He⁺ in a spherical cavity with a screening cloud: hypervirial bounds

In atomic units, H = −½∇² − 2/r + 2 − (8/27)r² acts in the 3D continuum region r < 1.5, with ψ = 0 at r = 1.5. The terms after the first two are the potential of a uniform cloud of charge −2 that fills the ball. Use moments of the density to locate E, the second level with ℓ = 2, and its force on the wall at r = R = 1.5, meaning −∂E/∂R at fixed potential. Levels are counted within that sector.

Bounds, including intermediate ones, are rounded outwards (lower ones down, upper ones up). Gaps come from the printed numbers.

With r = 1.5x and e = 4.5E, u = r × (radial function) obeys −u″ + Qu = eu, where Q = 6/x² − 6/x + 9 − 3x². Let ∫u² dx = 1 and w = u′(1)². For g(0) = 0, the commutator with g∂ + ∂g gives ⟨Dg⟩ = g(1)w, where Dg = ½g‴ + 2(e − Q)g′ − Q′g. So
  g = x: w = 2e + 6⟨1/x⟩ − 18 + 12⟨x²⟩
  g = x²: w = 4e⟨x⟩ − 12⟨1/x⟩ + 18 − 36⟨x⟩ + 18⟨x³⟩
  g = x³: w = 6e⟨x²⟩ − 21 + 30⟨x⟩ − 54⟨x²⟩ + 24⟨x⁴⟩
  g = x⁴: w = 8e⟨x³⟩ − 24⟨x⟩ + 42⟨x²⟩ − 72⟨x³⟩ + 30⟨x⁵⟩
  g = x⁵: w = 10e⟨x⁴⟩ − 18⟨x²⟩ + 54⟨x³⟩ − 90⟨x⁴⟩ + 36⟨x⁶⟩
  g = x⁶: w = 12e⟨x⁵⟩ + 66⟨x⁴⟩ − 108⟨x⁵⟩ + 42⟨x⁷⟩
  g = x⁷: w = 14e⟨x⁶⟩ + 33⟨x⁴⟩ + 78⟨x⁵⟩ − 126⟨x⁶⟩ + 48⟨x⁸⟩
  g = x⁸: w = 16e⟨x⁷⟩ + 84⟨x⁵⟩ + 90⟨x⁶⟩ − 144⟨x⁷⟩ + 54⟨x⁹⟩
If Dg > 0 inside and g(1) ≤ 0, the two sides have opposite signs, so no level has that e. Dg is linear in e, so checking two energies excludes all between. The windows below are placed knowing the levels, from local-energy bounds.

g = x − 16x² + 116x³ − 451x⁴ + 952x⁵ − 1087x⁶ + 631x⁷ − 146x⁸ has g(1) = 0 and
  x·Dg = e(2x − 64x² + 696x³ − 3608x⁴ + 9520x⁵ − 13044x⁶ + 8834x⁷ − 2336x⁸) + 198 − 2742x + 14880x² − 42330x³ + 83592x⁴ − 133815x⁵ + 140820x⁶ − 58374x⁷ − 24630x⁸ + 30288x⁹ − 7884x¹⁰.
At e = 43 that is 198 − 2656x + 12128x² − 12402x³ − 71552x⁴ + 275545x⁵ − 420072x⁶ + 321488x⁷ − 125078x⁸ + 30288x⁹ − 7884x¹⁰, which stays above 1.3 on 0 < x < 1, coming closest near x = 0.51.
At e = 52 that is 198 − 2638x + 11552x² − 6138x³ − 104024x⁴ + 361225x⁵ − 537468x⁶ + 400994x⁷ − 146102x⁸ + 30288x⁹ − 7884x¹⁰, which stays above 0.73 on 0 < x < 1, coming closest near x = 0.44.
This excludes 43 ≤ e ≤ 52.

g = 5x − 74x² + 477x³ − 1553x⁴ + 2280x⁵ − 4691x⁷ + 6441x⁸ − 3684x⁹ + 799x¹⁰ has g(1) = 0 and
  x·Dg = e(10x − 296x² + 2862x³ − 12424x⁴ + 22800x⁵ − 65674x⁷ + 103056x⁸ − 66312x⁹ + 15980x¹⁰) + 918 − 11439x + 54246x² − 131964x³ + 233604x⁴ − 348555x⁵ + 128556x⁶ + 678132x⁷ − 1101924x⁸ + 462726x⁹ + 203994x¹⁰ − 221040x¹¹ + 52734x¹².
At e = 57 that is 918 − 10869x + 37374x² + 31170x³ − 474564x⁴ + 951045x⁵ + 128556x⁶ − 3065286x⁷ + 4772268x⁸ − 3317058x⁹ + 1114854x¹⁰ − 221040x¹¹ + 52734x¹², which stays above 1 on 0 < x < 1, coming closest near x = 0.50.
At e = 64 that is 918 − 10799x + 35302x² + 51204x³ − 561532x⁴ + 1110645x⁵ + 128556x⁶ − 3525004x⁷ + 5493660x⁸ − 3781242x⁹ + 1226714x¹⁰ − 221040x¹¹ + 52734x¹², which stays above 0.82 on 0 < x < 1, coming closest near x = 0.45.
This excludes 57 ≤ e ≤ 64.

Local-energy bounds show that the second level is the only one between e = 64 and 112, with the next Δ ≈ 67.5 higher. For each degree of g, linear programs extend chains of excluded windows inwards from those two values until the steps become small, each aimed part of the way to the known level and checked exactly. On what is left, any g with g(1) = 1 puts w between the extremes of Dg.
degree | new windows | e ≥ | e ≤ | gap/Δ | w ≥ | w ≤ | seconds
4 | 0 | 64 | 112 | 0.71 | – | – | 0.05
6 | 0 | 64 | 112 | 0.71 | – | – | 0.06
8 | 0 | 64 | 112 | 0.71 | – | – | 0.09
10 | 3 | 71 | 112 | 0.61 | – | – | 0.2
12 | 13 | 76.9 | 81.4 | 0.067 | 152.8 | 161.5 | 0.5
14 | 9 | 78.00 | 78.49 | 0.0073 | 154.95 | 155.92 | 0.6
16 | 11 | 78.233 | 78.276 | 6.4e-4 | 155.402 | 155.487 | 0.7
The best of these give 17.3851 ≤ E ≤ 17.3947, and the force w/(2R³) = w/6.75 lies between 23.022 and 23.036.

The eigenfunction has e ≈ 78.25, ⟨1/x⟩ ≈ 2.0793, ⟨x⟩ ≈ 0.56881 and ⟨x²⟩ ≈ 0.37166 (uncertified), so the first relation reads w ≈ 156.50 + 12.48 − 18.00 + 4.46 ≈ 155.